Young-diagram inequalities for an SU(5) strip with two sites, three triangles and one hexagon per cell

For each n ∈ ℤ, the sites aₙ and bₙ have five states (colours), P swaps two sites, and

H = Σₙ [P(aₙ, bₙ) + P(bₙ, aₙ₊₂) + P(aₙ, aₙ₊₁) + P(aₙ, aₙ₊₂) + P(bₙ, bₙ₊₂)].

Bound the ground-state energy per cell, e, in exact rationals.

Bounds are rounded outwards (lower ones down, upper ones up), but values after ≈ are rounded to the nearest. The gap and percentages come from the printed bounds.

Averaged over n, let x = ⟨P(aₙ, bₙ) + P(bₙ, aₙ₊₂)⟩/2, y = ⟨P(aₙ, aₙ₊₁)⟩, z = ⟨P(aₙ, aₙ₊₂)⟩ and u = ⟨P(bₙ, bₙ₊₂)⟩, so that e = 2x + y + z + u. A block here is two groups of sites, with one coupling inside each and one between them. The sum P(A) of all swaps in a group equals Σ(column − row) over the boxes of its Young diagram, which has at most five rows and is written by row lengths. The swaps across are P(A; B) = P(A ∪ B) − P(A) − P(B), and α⊗β → γ gives the diagrams of A, B and A ∪ B. A block's lowest level, averaged over its images under the lattice's symmetries, is a linear inequality on the means, and a linear program combines these.

Single bonds give x ≥ −1, y ≥ −1, z ≥ −1 and u ≥ −1, so e ≥ −2 − 1 − 1 − 1 = −5. Such blocks of three, four or five gain nothing in x, y, z and u alone.

Blocks of up to six sites:
- P(a₁, b₁, a₂, b₃, a₄; a₃) is least for [2111]⊗[1] → [21111], at −9 + 5 = −4, so 2x + 2y + z ≥ −4 (the last optimum had −5).
- P(a₁, b₁, a₂, b₃, a₅; a₃) is least for [2111]⊗[1] → [21111], at −9 + 5 = −4, so 2x + y + 2z ≥ −4 (was −5).
- 2P(a₁, a₃; b₁) − P(a₁, a₃) is least for [11]⊗[1] → [111], at 2(−3 + 1) − (−1) = −3, tied with [2]⊗[1] → [21], so 4x − z ≥ −3.
Then e = (2/7)(2x + 2y + z) + (3/7)(2x + y + 2z) + (1/7)(4x − z) + u ≥ −8/7 − 12/7 − 3/7 − 1 = −30/7 ≈ −4.2857. An optimal point is x = −13/14, y = −5/7, z = −5/7, u = −1.

Bring in the uncoupled p = ⟨P(aₙ, bₙ₊₂) + P(bₙ, aₙ₊₄)⟩/2, which must cancel in the end:
- P(a₁, b₁, a₂, a₄, a₅; a₃) is least for [2111]⊗[1] → [21111], at −9 + 5 = −4, so x + 2y + 2z ≥ −4.
- P(b₁, b₃, a₄, b₅; a₃, a₅) − P(a₃, a₅) is least for [1111]⊗[2] → [21111], at (−9 + 6 − 1) − 1 = −5, tied with [211]⊗[11] → [21111], [211]⊗[2] → [2211] and [22]⊗[2] → [222], so 4x + 2y − z + 2p ≥ −5.
- 2P(a₁, b₃; b₁) − P(a₁, b₃) is least for [11]⊗[1] → [111], at 2(−3 + 1) − (−1) = −3, tied with [2]⊗[1] → [21], so 2x + 2u − p ≥ −3.
Then e = (9/23)(2x + y + 2z) + (4/23)(x + 2y + 2z) + (3/23)(4x + 2y − z + 2p) + (6/23)(2x + 2u − p) + (11/23)u ≥ −36/23 − 16/23 − 15/23 − 18/23 − 11/23 = −96/23 ≈ −4.1739. An optimal point is x = −18/23, y = −18/23, z = −19/23, u = −1, p = −13/23.

Bring in the uncoupled q = ⟨P(bₙ, aₙ₊₁)⟩, which must cancel in the end:
- P(b₁, a₄, b₅; a₃, b₃, a₅) is least for [111]⊗[21] → [21111], at −9 + 3 − 0 = −6, tied with [21]⊗[111] → [21111], so 2x + 2y + 2u + 2p + q ≥ −6.
- 2P(b₁, a₂; a₁) − P(b₁, a₂) is least for [11]⊗[1] → [111], at 2(−3 + 1) − (−1) = −3, tied with [2]⊗[1] → [21], so 2x + 2y − q ≥ −3.
Then e = (1/2)(2x + y + 2z) + (1/8)(2x + 2y + 2u + 2p + q) + (1/8)(2x + 2y − q) + (1/4)(2x + 2u − p) + (1/4)u ≥ −2 − 3/4 − 3/8 − 3/4 − 1/4 = −33/8 = −4.125. An optimal point is x = −3/4, y = −3/4, z = −7/8, u = −1, p = −1/2, q = 0.

All two-group blocks of up to six among nine consecutive sites (ordered a₁, b₁, a₂, …), with 13 unknowns, give e ≥ −766/187 ≈ −4.0963 from 10 inequalities, a separate certificate that is not printed. The uncoupled p and q were picked with hindsight, by trying subsets of the means in this program's certificate.

From above, take products of antisymmetrized blocks. A swap is −1 inside one, and between blocks its mean is the chance of equal colours. Periods of 1, 2, 3, 4 and 5 cells were searched.
- Single sites, repeated every three cells: give colour 1 to a₁, b₃, colour 2 to b₁, a₂ and colour 3 to b₂, a₃. Then x = 0, y = 0, z = 0 and u = 0, so e ≤ 0.
- Pairs, repeated every four cells: antisymmetrize a₁b₁ in colours {1, 2}, a₂b₂ in colours {3, 4}, a₃b₃ in colours {3, 5} and a₄b₄ in colours {1, 2}. Then x = (−4×1 + 4×0)/8 = −1/2, y = (2×0 + 1/4 + 1/2)/4 = 3/16, z = 0 and u = 0, so e ≤ −13/16 = −0.8125.
- Up to five sites, repeated every five cells: antisymmetrize b₁a₃b₃a₅b₅ in a singlet and a₂b₂a₄b₄a₆ in a singlet. Then x = (2×1/5 − 8×1)/10 = −19/25, y = 1/5, z = (2×1/5 − 3×1)/5 = −13/25 and u = (−3×1 + 2×1/5)/5 = −13/25, so e ≤ −59/25 = −2.36.

Numerically, weighted clusters of 7 sites certify e ≥ −4.199 (0.2 s), and a matrix-product state of bond dimension 32 certifies e ≤ −2.240 (30 s). The gap between the rational bounds −766/187 (from all two-group blocks) and −59/25 is 1.74, about 52% of the best upper bound's depth below the infinite-temperature energy of 1.